Using the spin of an open shell in a 2-RDM bound: the π and unpaired electrons of triplet formic anhydride

Triplet formic anhydride (C₂H₂O₃, SMILES O=COC=O, with its heavy atoms numbered from the left). It lies in the yz plane. Bond lengths in Å: O1–C2, C4–O5 1.25. We keep 8 electrons in 6 localized ROHF/6-31G* orbitals of the triplet, and freeze the other 30. Filled in the mean field: 1 = px(O3), 2 = πx(C4–O5), 3 = πx(O1–C2). Half filled: 4 = p(O5), 5 = πx*(C4–O5). Empty: 6 = πx*(O1–C2).

H = Σ h_pq E_pq + ½ Σ (pq|rs)(E_pq E_rs − δ_qr E_ps), where E_pq = a_p†a_q + b_p†b_q, and a and b annihilate up and down electrons. Our bounds are for this finite model, defined by these rounded integrals, with h_pq = h_qp, (pq|rs) = (qp|rs) = (rs|pq) and all others zero. Repulsion integrals under 5 were replaced by their mean field. All energies are in millihartree.
h11 = −2928, h22 = −3264, h33 = −2577, h44 = −3258, h55 = −2528, h66 = −2232, h12 = −36, h13 = −51, h15 = −40, h16 = −73, h23 = −13, h25 = 127, h26 = −7, h35 = 1, h36 = −39, h56 = 41
(11|11) = 692, (11|22) = 248, (11|33) = 266, (11|44) = 244, (11|55) = 345, (11|66) = 376, (22|22) = 695, (22|33) = 224, (22|44) = 649, (22|55) = 427, (22|66) = 218, (33|33) = 606, (33|44) = 250, (33|55) = 219, (33|66) = 484, (44|44) = 749, (44|55) = 389, (44|66) = 233, (55|55) = 499, (55|66) = 247, (66|66) = 520
(13|13) = 7, (15|15) = 33, (16|16) = 58, (24|24) = 33, (25|25) = 87, (35|35) = 7, (36|36) = 131, (45|45) = 7, (56|56) = 21
(11|12) = −8, (11|15) = −67, (11|16) = 120, (11|25) = 41, (11|26) = −10, (11|35) = −11, (11|36) = −54, (11|56) = −27, (22|12) = −5, (22|15) = 39, (22|25) = −120, (22|26) = 8, (22|36) = 11, (22|56) = −35, (33|13) = −9, (33|15) = −21, (33|16) = −49, (33|26) = 8, (33|35) = 34, (33|36) = 102, (33|56) = 54, (44|12) = −8, (44|15) = 29, (44|25) = −124, (44|26) = 11, (44|36) = 22, (44|56) = −25, (55|12) = 15, (55|13) = −5, (55|15) = 49, (55|16) = 21, (55|25) = 41, (55|26) = −13, (55|35) = −13, (55|36) = −7, (55|56) = −50, (66|12) = −6, (66|13) = 13, (66|15) = −40, (66|16) = −30, (66|25) = 10, (66|26) = 6, (66|36) = −25, (66|56) = 47
(12|15) = 8, (12|25) = 12, (13|16) = −9, (13|35) = −5, (13|36) = −25, (15|16) = −17, (15|25) = 8, (15|36) = 11, (15|56) = −10, (16|25) = 7, (16|26) = −5, (16|56) = −22, (24|45) = −13, (25|26) = −12, (25|35) = −5, (25|36) = −8, (25|56) = −9, (26|56) = 5, (35|36) = 29

How cheaply can we narrow the window on the energy E of the lowest triplet, and how much comes from its spin alone? The variational 2-RDM (two-electron reduced density matrix) lower bound, or bootstrap, is a semidefinite program. Its unknowns are the one- and two-body moments (expectation values), and it minimizes ⟨H⟩ under conditions that the true state meets. The moments that it finds, the minimizer, need not be those of any state. They can be taken real, and averaged over spin rotations and the changes of orbitals' signs that leave H unchanged. For an open shell, averaging over rotations makes the program smaller but the bound weaker. We start with the sum rules ⟨N⟩ = 8, ⟨E_pq N⟩ = 8⟨E_pq⟩ and ⟨S²⟩ = 2, and with ⟨O†O⟩ ≥ 0 for every O that removes two electrons (the P condition), adds two (Q) or moves one (G). Our plan from the start is to take the state with Sz = S in place of the average over rotations. In the first step we compare that with some cheap conditions, and then we set a target for the gap. At each later step we try further conditions, going on to larger ones, up to a limit, if none gains much. We shortlist them by their results, and from that list keep the cheapest that meets the target, or else the cheapest that gains at least two thirds as much as the best.

For orbital 1, say, α1 = a1†a1, β1 = b1†b1, α1′ = 1 − α1, n1 = E11, m1 = 2 − n1, q1 = n1 − 1, S1 is its spin, and z1 and s1 project on zero and single occupation. A configuration lists the number of electrons in each orbital. The upper bound comes from a trial state, here the lowest triplet eigenvector, at −13928.261. Its main configurations, with their weights rounded down, are 222110 96.8%, 220112 2.2%, 221111 0.29%, 220121 0.16%, 022112 0.14%, 122102 0.04%. Numbers are computed in floating point unless they are called proved. Proved bounds are rounded outwards. Unproved energies and gains can be off by 1 in their last digit, as we round them so that they add up. Working uses the printed numbers, an expectation value given without working uses the unrounded moments, and a 0 may be a small number rounded.

Step 1. P, Q and G give −13939.069, which leaves a gap of 10.808. We show a few of the moments, rounded, in units of 10⁻⁴. We mostly pick ones that differ a lot from the trial state's, or that a test below depends on.
moment | meaning | trial state | minimizer
q4 | excess electrons in p(O5) | 0 | 1744
s4 | p(O5) singly occupied | 10000 | 8255
z3 | πx(O1–C2) empty | 239 | 452
S3·S5 | spin correlation of πx(O1–C2) and πx*(C4–O5) | 1 | 253
S4·S6 | spin correlation of p(O5) and πx*(O1–C2) | 6 | 369
S5·S6 | spin correlation of πx*(C4–O5) and πx*(O1–C2) | −5 | 306
E52 | an electron from πx(C4–O5) to πx*(C4–O5) | 46 | 1028
Against the trial state, the minimizer changes the terms of H that move no electrons by +51.92. Among the others, it saves most on moving an electron from πx(C4–O5) to πx*(C4–O5) (−34.63), then a pair from πx(O1–C2) to πx*(O1–C2) (−11.60).

In this step we search separately for inequalities that involve the total spin, and reserve up to two numbered tests for them, even if other kinds of test promise more. To find the other numbered tests, we scan thousands of simple inequalities at the minimizer, and pick a few that it breaks, favouring short ones with a large estimated gain.

(1) Let T = S3 + S6, the spin of πx(O1–C2) and πx*(O1–C2), and R = S − T. They must couple to spin 1, so T·S = ½(S² + T² − R²) is 0 if T² = 0, and otherwise has these ranges: T² = ¾, −½ to 1; T² = 2, −1 to 2. So 4 T² − 3 T·S ≥ 0.
⟨T²⟩ = ⟨¾ s3 + ¾ s6 + 2 S3·S6⟩ = ¾(361) + ¾(702) + 2(5) ≈ 807
⟨T·R⟩ = ⟨S1·S3 + S2·S3 + S3·S4 + S3·S5 + S1·S6 + S2·S6 + S4·S6 + S5·S6⟩ = 5 + 15 + 301 + 253 + 8 + 23 + 369 + 306 = 1280
With T·S = T² + T·R, ⟨4 T² − 3 T·S⟩ = ⟨T² − 3 T·R⟩ = 807 − 3(1280) = −3033, which is impossible. The trial state gives 16.6.

(2) While p(O5) holds one electron, the other orbitals have spin ½ or 3/2, to make 1 in all. Then S4·S = ½(S² + S4² − (S − S4)²) is 1 or −½. So S4·S ≤ s4.
⟨S4·S⟩ = ⟨¾ s4 + S1·S4 + S2·S4 + S3·S4 + S4·S5 + S4·S6⟩ = ¾(8255) + 29 + 12 + 301 + 2034 + 369 ≈ 8936
⟨s4 − S4·S⟩ = 8255 − 8936 = −681, which is impossible. The trial state gives 0.

(3) The spin of πx*(C4–O5) can couple to πx(O1–C2) only while that holds one electron, and S3·S5 is −¾ in a singlet and ¼ in a triplet. So S3·S5 ≤ ¼ s3.
⟨¼ s3 − S3·S5⟩ = ¼(361) − 253 ≈ −163, which is impossible. The trial state gives 8.3.

Erdahl's T1 condition is ⟨O†O + OO†⟩ ≥ 0 for any sum O of products of three annihilators. The three-body terms cancel. T2 is like T1, but for products of a creator followed by two annihilators. Braces limit O to some orbitals. Three sets in braces give the orbitals for each of O's three factors. Doublet or quartet limits O to that spin. We can ask that a few orbitals have a positive reduced density matrix, with only the electron numbers and spins that the other orbitals can complete. Its higher moments are new unknowns, shared with any other condition on those orbitals.
A condition's cost is its number of Lagrange multipliers: one for an equation or inequality, and r(r + 1)/2 for each spin block with r rows, which makes 2034 for P, Q and G. Its least eigenvalue is that of its matrix at the current minimizer, in the moments' units, with a row for each distinct product of operators. Its gain is the rise in the bound when we add it and solve again. A density matrix has a row for each allowed state. Higher moments are chosen to make the least eigenvalue as large as possible, even where kept conditions share them.
Instead of averaging over rotations, we can take the member |ψ⟩ of the multiplet with Sz = S. Its up and down moments are then separate unknowns, the sum rules say that N↑ − 5, N↓ − 3 and S₊ = Σ a_p†b_p annihilate it, and each block has one change in Sz instead of one spin.
To search for good orbitals for a type of condition, we estimate the gains of many choices, solve with up to three of the most promising, and list the best. Other candidates may just take the orbitals of a numbered test. In all we solve with 12 conditions, and list 10.
condition | cost | least eigenvalue | gain
(1) alone | 1 | – | 7.069
(2) alone | 1 | – | 3.384
(2) for every choice of orbitals | 6 | – | 6.150
density matrix of {3,5} | 14 | −89 | 1.351
(3) for every choice of orbitals | 30 | – | 2.330
T1 on {1,3,5,6} | 220 | −252 | 3.519
density matrices of {1,3,5}, {3,4,6} and {3,5,6} | 231 | −109 | 8.920
quartet T2 on {1,2,3,5} | 300 | −3.7 | 0.023
T2 on {1,3,4,5,6}†{1,6}{3,6} | 750 | −303 | 3.477
P, Q and G for Sz = S | 5772 | – | 10.550
Taking Sz = S gains most in this table, but we put a low cap on the others' cost. Adding all of T1 instead would gain 5.730 at a cost of 2695. As planned, we take Sz = S from now on, and the gap falls to 0.258. We set a target of 0.05.

Step 2.
moment | meaning | trial state | minimizer
s4 | p(O5) singly occupied | 10000 | 9975
m3n6 | holes in πx(O1–C2) times electrons in πx*(O1–C2) | 959 | 974
α2 − β2 | spin density of πx(C4–O5) | 8 | 22
α4 − β4 | spin density of p(O5) | 10000 | 9975
E52 | an electron from πx(C4–O5) to πx*(C4–O5) | 46 | 56

The negative eigenvalues of the whole T1 matrix, over spin orbitals, add up to −105 in those units, with most weight on products of the orbitals 136 (8%), 334 (8%), 156 (7%) and 356 (7%). Those of T2 add up to −485, led by 6†34 (5%), 3†26 (5%), 6†36 (4%) and 3†36 (4%).

(4) This tests the amplitude for moving an electron from πx(O1–C2) to πx*(C4–O5) with the T1 operators u = b1b3b6, v = b1b5b6 and w = b3b5b6, writing (u,v) for ⟨u†v + vu†⟩.
(u,u) = ⟨β1β3β6 + β1′β3′β6′⟩ = ⟨β6 + β1′β3′ − β1′β6 − β3′β6⟩ = 264 + 12 − 28 − 247 = 1
(v,v) = ⟨β1β5β6 + β1′β5′β6′⟩ = ⟨β1′ − β1′β5 − β1′β6 + β5β6⟩ = 35 − 17 − 28 + 10 = 0
(w,w) = ⟨β3β5β6 + β3′β5′β6′⟩ = ⟨β3′ − β3′β5 − β3′β6 + β5β6⟩ = 269 − 28 − 247 + 10 = 4
(u,v) = ⟨−b5†b3β1′ + b5†b3β6⟩ = −1 + (−2) = −3
(u,w) = ⟨b5†b1β3′ − b5†b1β6⟩ = 15 − 17 = −2
(v,w) = ⟨−b3†b1 + b3†b1β5 + b3†b1β6⟩ = −17 + (−2) + 17 = −2
For O = u + v + w, (O,O) = 1 + 0 + 4 + 2(−3) + 2(−2) + 2(−2) = −9, which is impossible. The trial state gives 0.8.

(5) This tests the amplitude for moving an electron from πx*(C4–O5) to πx*(O1–C2) with the T2 operators u = a5†b3b6, v = a5†b3b5 and w = a3†b1b6.
(u,u) = ⟨β3α5′β6 + β3′α5β6′⟩ = ⟨β6 + β3′α5 − β3′β6 − α5β6⟩ = 264 + 262 − 247 − 258 = 21
(v,v) = ⟨β3α5′β5 + β3′α5β5′⟩ = ⟨β5 + β3′α5 − β3′β5 − α5β5⟩ = 41 + 262 − 28 − 33 = 242
(w,w) = ⟨β1α3′β6 + β1′α3β6′⟩ = ⟨β1′ − β1′α3′ − β1′β6 + α3′β6⟩ = 35 − 4 − 28 + 222 = 225
(u,v) = ⟨b6†b5 − b6†b5β3′ − b6†b5α5⟩ = 62 − 66 − 60 = −64
(u,w) = ⟨−a5†b1†b3a3⟩ = 40
(v,w) = 0
For O = 12u + 3v − 2w, (O,O) = 144(21) + 9(242) + 4(225) + 72(−64) − 48(40) − 12(0) = −426, which is impossible. The trial state gives 71.

Spin-resolved P, Q and G count only the part of O|ψ⟩ whose spin equals its Sz = M ≥ 0. With O′ = [S₊, O] and O″ = [S₊, O′], its squared norm is ⟨O†O⟩ − ⟨O′†O′⟩/(2M + 2) + ⟨O″†O″⟩/(2(2M + 2)(2M + 3)).
We solve with 14 conditions, and list 11.
condition | cost | least eigenvalue | gain
(5) alone | 1 | – | 0.012
density matrix of {1,3,5} | 116 | – | 0.047
T2 on {1,2} | 116 | 2.3 | 0.000
T1 on {6}{1,3}{3,5} | 122 | −3.7 | 0.014
T2 on {1,3}†{1}{1,3,5} | 230 | −1.4 | 0.002
density matrices of {1,3,5}, {1,3,6}, {1,5,6} and {3,4,6} | 464 | – | 0.079
T2 on {3,5}†{1,3}{5,6} | 672 | −4.0 | 0.026
spin-resolved Q | 906 | −3.3 | 0.020
spin-resolved P | 906 | 0 | 0.000
T1 on {1,3}{3,6}{1,2,5,6} | 926 | −7.7 | 0.136
spin-resolved G | 3960 | −4.6 | 0.055
We keep T1 on {1,3}{3,6}{1,2,5,6}, and the gap falls to 0.122.

Step 3. The unit is now 10⁻⁵.
moment | meaning | trial state | minimizer
s4 | p(O5) singly occupied | 100000 | 99864
m3q4 | holes in πx(O1–C2) times excess electrons in p(O5) | 0 | 199
α2 − β2 | spin density of πx(C4–O5) | 77 | 162
α4 − β4 | spin density of p(O5) | 100000 | 99863
E52 | an electron from πx(C4–O5) to πx*(C4–O5) | 464 | 517

The negative eigenvalues of T1 add up to −434, led by 334 (13%), 346 (11%), 256 (10%) and 125 (10%). Those of T2 add up to −2171, led by 3†26 (9%), 6†34 (6%), 2†33 (4%) and 3†36 (4%).

(6) X = β4 + α5 − α2′ − β3′ takes integer values, so X(X − 1) ≥ 0.
⟨½X(X − 1)⟩ = ⟨α2′ + β3′ + α2′β3′ − α2′β4 − α2′α5 − β3′β4 − β3′α5 + β4α5⟩ = 30 + 2644 + 16 − 22 − 30 − 136 − 2611 + 102 = −7, which is impossible. The trial state gives 0.5.

A triangle inequality says that the probabilities of an occupation pattern on three spin orbitals and of its opposite have a nonnegative sum.
We solve with 16 conditions, and list 11.
condition | cost | least eigenvalue | gain
(6) alone | 1 | – | 0.001
T1 on {2,4,5} | 92 | −8.8 | 0.003
T2 on {1,2} | 116 | 19 | 0.000
density matrix of {2,3,6} | 116 | – | 0.017
T1 on {4}{3,5}{2,3,5,6} | 336 | −33 | 0.028
density matrices of {1,3,5}, {1,3,6}, {1,5,6} and {3,4,6} | 464 | – | 0.009
T2 on {1,2,5,6}†{4}{3,5} | 672 | −32 | 0.007
all triangle inequalities | 880 | −5.5 | 0.001
spin-resolved Q | 906 | −5.5 | 0.002
spin-resolved P | 906 | 0 | 0.000
spin-resolved G | 3960 | −8.7 | 0.018
The last addition has cut the gain of the density matrices of {1,3,5}, {1,3,6}, {1,5,6} and {3,4,6} from 0.079 to 0.009. We keep T1 on {4}{3,5}{2,3,5,6}, and the gap falls to 0.094.

Step 4.
moment | meaning | trial state | minimizer
s4 | p(O5) singly occupied | 100000 | 99901
m2q4 | holes in πx(C4–O5) times excess electrons in p(O5) | 0 | 102
α2 − β2 | spin density of πx(C4–O5) | 77 | 123
α4 − β4 | spin density of p(O5) | 100000 | 99901
E52 | an electron from πx(C4–O5) to πx*(C4–O5) | 464 | 507
Against the trial state, the minimizer changes the terms of H that move no electrons by +0.274. Among the others, it saves most on moving an electron from πx(C4–O5) to πx*(C4–O5) (−0.111), then two electrons from πx(C4–O5) to πx*(C4–O5) and πx*(O1–C2) (−0.083).

The negative eigenvalues of T1 add up to −258, led by 256 (13%), 334 (8%), 356 (8%) and 266 (7%). Those of T2 add up to −1517, led by 3†26 (9%), 6†34 (4%), 2†13 (4%) and 1†26 (4%).

(7) This tests the amplitude for moving an electron from πx(C4–O5) to πx*(C4–O5) with the T1 operators u = a2b2b4, v = a2b4b5, w = b2b4a5 and x = b2b4a6.
(u,u) = ⟨α2β2β4 + α2′β2′β4′⟩ = ⟨β4 + α2′β2′ − α2′β4 − β2′β4⟩ = 99 + 22 − 25 − 77 = 19
(v,v) = ⟨α2β4β5 + α2′β4′β5′⟩ = ⟨α2′ − α2′β4 − α2′β5 + β4β5⟩ = 32 − 25 − 22 + 56 = 41
(w,w) = ⟨β2β4α5 + β2′β4′α5′⟩ = ⟨β2′ − β2′β4 − β2′α5 + β4α5⟩ = 155 − 77 − 119 + 80 = 39
(x,x) = ⟨β2β4α6 + β2′β4′α6′⟩ = ⟨β2′ − β2′β4 − β2′α6 + β4α6⟩ = 155 − 77 − 120 + 85 = 43
(u,v) = ⟨b5†b2α2′ − b5†b2β4⟩ = −9 − 24 = −33
(u,w) = ⟨−a5†a2β2′ + a5†a2β4⟩ = −(−24) + (−3) = 21
(u,x) = ⟨−a6†a2β2′ + a6†a2β4⟩ = −9 + 1 = −8
(v,w) = ⟨−a2†b5†b2a5⟩ = −10
(v,x) = ⟨−a6†b2†b5a2⟩ = 6
(w,x) = ⟨−a6†a5β2′ + a6†a5β4⟩ = −1 + 8 = 7
For O = 5u + 3v − 2w + x, (O,O) = 25(19) + 9(41) + 4(39) + 43 + 30(−33) − 20(21) + 10(−8) − 12(−10) + 6(6) − 4(7) = −319, which is impossible. The trial state gives 45.

T2′ extends T2 by letting each of its two squares add its own single annihilators, on any of the same orbitals, to O.
We solve with 18 conditions, and list 12. From a long list like this one we also drop some at random, but never the best of all.
condition | cost | least eigenvalue | gain
(7) with any coefficients | 10 | −8.2 | 0.002
T1 on {2}{4}{2,5,6} | 62 | −8.2 | 0.003
T1 on {2,4,5} | 92 | −8.5 | 0.003
density matrix of {2,3,6} | 116 | – | 0.013
density matrices of {1,2,3}, {2,3,6} and {3,4,6} | 348 | – | 0.014
density matrices of {1,2,3}, {1,2,4}, {2,3,6} and {3,4,6} | 464 | – | 0.014
spin-resolved Q | 906 | −7.0 | 0.002
spin-resolved P | 906 | 7.4 | 0.000
T2 on {2}†{1,2,6}{1,3,5,6} | 960 | −8.1 | 0.002
T2′ on {2,3,5,6}†{2,3}{3,6} | 2508 | −22 | 0.002
T1 on {1,2,3,5,6} | 2660 | −31 | 0.068
spin-resolved G | 3960 | −3.8 | 0.010
We keep T1 on {1,2,3,5,6}, and the gap falls to 0.026.

That meets the target. All three spin-resolved conditions, in place of our additions, would leave 0.198. Leaving out each addition in turn would lose 0.000, 0.005 and 0.068. So T1 on {1,3}{3,6}{1,2,5,6}, the costliest that the target can spare, could now be dropped, which would save 926 and leave a gap of 0.026. For comparison, P, Q and G for Sz = S would leave 0.012 with all of T1 at a cost of 8610, or 0.000 with all of T2′ at a cost of 109632.

For the conditions that we kept, the Lagrange multipliers write H as a constant plus terms with nonnegative expectation values (a sum-of-squares certificate, too long to print). Rounding them and the trial state, checking in exact arithmetic and rounding the result outwards proves −13928.288 ≤ E ≤ −13928.261.
Evaluating the certificate in the trial state shows where the remaining gap is, rounded so as to add up: 0.001 in Q, 0.016 in G and 0.009 in T1 on {1,2,3,5,6}. The other conditions have under 0.001 each.